4 to 30 fermions held together by an exponential well in two dimensions

N identical fermions move in the two-dimensional continuum at zero total momentum, with H = Σpᵢ²/2m + Σv(rᵢⱼ) over all pairs and v(r) = −4 exp(−r). Units are ħ = m = 1. They have two spin states. Bound the bottom E of the spectrum when these hold 2 + 2, 4 + 4, 10 + 9 or 15 + 15 particles.

Bounds are rounded outwards (lower ones down, upper ones up), with each boson energy in the summary rounded up. Gaps come from the printed numbers.

Pairs. At zero total momentum H is the sum over pairs of ap² + v with a = 2/N (Hall–Post), so an even pair is above that operator's lowest even level, and an odd pair above its lowest odd one (0 if there is none). Even pairs outnumber odd ones by at most Σ(column − row) over the Young diagram whose columns are the spin populations.
Stars. H is also half the sum, over each choice of a central particle, of the others moving independently around it in ap² + v with a = 1/(N − 1) (Lévy-Leblond). They must fill its levels by Pauli's rule. Let Fₙ be the sum of the lowest n states; labels such as 1p count the levels within a partial wave. A spin state with n particles then contributes [(N − n)Fₙ + nFₙ₋₁]/2.
Upper bounds come from determinants of oscillator orbitals, the lowest being exp(−r²/2s), filled in the order x, y, xx, xy, …. With Q quanta, their internal kinetic energy is (Q + (N − 1))/2s, and their potential energy is a sum of Talmi integrals Iₖ, the means of v in the densities r²ᵏ exp(−r²/2s). As v is concave in r², any tangent α + λr² lies above it, and that solvable problem bounds E from the same side (envelope theory).

N = 2 + 2. At a = 1/2 the even and odd levels are at least −1.364 and −0.301. The diagram gives 0, so at least 3 of the 6 pairs are odd, and E ≥ 3 × (−1.364) + 3 × (−0.301) ≥ −4.995. At a = 1/3 the lowest states are at or above −1.608 (1s) and −0.547 (1p ×2), so E ≥ 2 F₂ + 2 F₁ = 2 × (−2.155) + 2 × (−1.608) ≥ −7.526. The determinant has Q = 2 and ⟨H⟩ = 2.5/s + (11/4)I₀ + (5/2)I₁ + (3/4)I₂. At s = 0.669, I₀, I₁, … ≈ −1.6315, −0.99297, −0.68015, so ⟨H⟩ ≈ 3.737 − 7.479 and E ≤ −3.742. The tangent at r = 1.42 has α ≈ −1.6533 and λ ≈ 0.34044, so E ≤ 6α + 5√(8λ) ≤ −1.668.

N = 4 + 4. At a = 1/4 the even and odd levels are at least −1.776 and −0.736. The diagram gives −8, so at least 18 of the 28 pairs are odd, and E ≥ 10 × (−1.776) + 18 × (−0.736) ≥ −31.01. At a = 1/7 the lowest states are at or above −2.081 (1s), −1.112 (1p ×2) and −0.679 (2s), so E ≥ 4 F₄ + 4 F₃ = 4 × (−4.984) + 4 × (−4.305) ≥ −37.16. The determinant has Q = 8 and ⟨H⟩ = 7.5/s + (489/64)I₀ + (255/16)I₁ − (37/32)I₂ + (63/16)I₃ + (105/64)I₄. At s = 0.415, I₀, I₁, … ≈ −1.9356, −1.3050, −0.96747, −0.75310, −0.60460, so ⟨H⟩ ≈ 18.072 − 38.426 and E ≤ −20.35. The tangent at r = 1.27 has α ≈ −1.8366 and λ ≈ 0.44225, so E ≤ 28α + 15√(16λ) ≤ −11.52.

N = 10 + 9. At a = 2/19 the even and odd levels are at least −2.236 and −1.314. The diagram gives −72, so on average at least 121.5 of the 171 pairs are odd, and E ≥ 49.5 × (−2.236) + 121.5 × (−1.314) ≥ −270.4. At a = 1/18 the lowest states are at or above −2.528 (1s), −1.718 (1p ×2), −1.287 (2s), −1.142 (1d ×2), −0.872 (2p ×2) and −0.709 (1f ×2), so E ≥ 4.5 F₁₀ + 10 F₉ + 4.5 F₈ = 4.5 × (−12.697) + 10 × (−11.988) + 4.5 × (−11.279) ≥ −227.8. The determinant has Q = 37 and ⟨H⟩ = 27.5/s + ⟨V⟩. At s = 0.246, ⟨H⟩ ≈ 111.8 − 253.1 and E ≤ −141.3. The tangent at r = 1.16 has α ≈ −1.9812 and λ ≈ 0.54049, so E ≤ 171α + 55√(38λ) ≤ −89.5.

N = 15 + 15. At a = 1/15 the even and odd levels are at least −2.449 and −1.607. The diagram gives −195, so at least 315 of the 435 pairs are odd, and E ≥ 120 × (−2.449) + 315 × (−1.607) ≥ −801. At a = 1/29 the lowest states are at or above −2.720 (1s), −1.994 (1p ×2), −1.587 (2s), −1.461 (1d ×2), −1.187 (2p ×2), −1.044 (1f ×2), −0.925 (3s), −0.852 (2d ×2) and −0.709 (1g ×2), so E ≥ 15 F₁₅ + 15 F₁₄ = 15 × (−19.726) + 15 × (−19.017) ≥ −582. The determinant has Q = 80 and ⟨H⟩ = 54.5/s + ⟨V⟩. At s = 0.192, ⟨H⟩ ≈ 283.9 − 658.6 and E ≤ −374. The tangent at r = 1.14 has α ≈ −2.008 and λ ≈ 0.5611, so E ≤ 435α + 109√(60λ) ≤ −241.

Summary. The first bound puts every pair in the even level. The gap is between the best lower bound and the upper one, relative to the size of the lower bound.
N | no Pauli rule | parity | stars | upper bound | gap
2 + 2 | −8.184 | −4.995 | −7.526 | −3.742 | 25% (parity)
4 + 4 | −49.73 | −31.01 | −37.16 | −20.35 | 34% (parity)
10 + 9 | −382.4 | −270.4 | −227.8 | −141.3 | 38% (stars)
15 + 15 | −1066 | −801 | −582 | −374 | 36% (stars)
Subtracting the energy of a Gaussian state of as many bosons proves that antisymmetry costs at least −4.995 + 8.002 = 3.007 for N = 4, −31.01 + 49.12 = 18.11 for N = 8, −227.8 + 379.9 = 152.1 for N = 19 and −582 + 1060 = 478 for N = 30.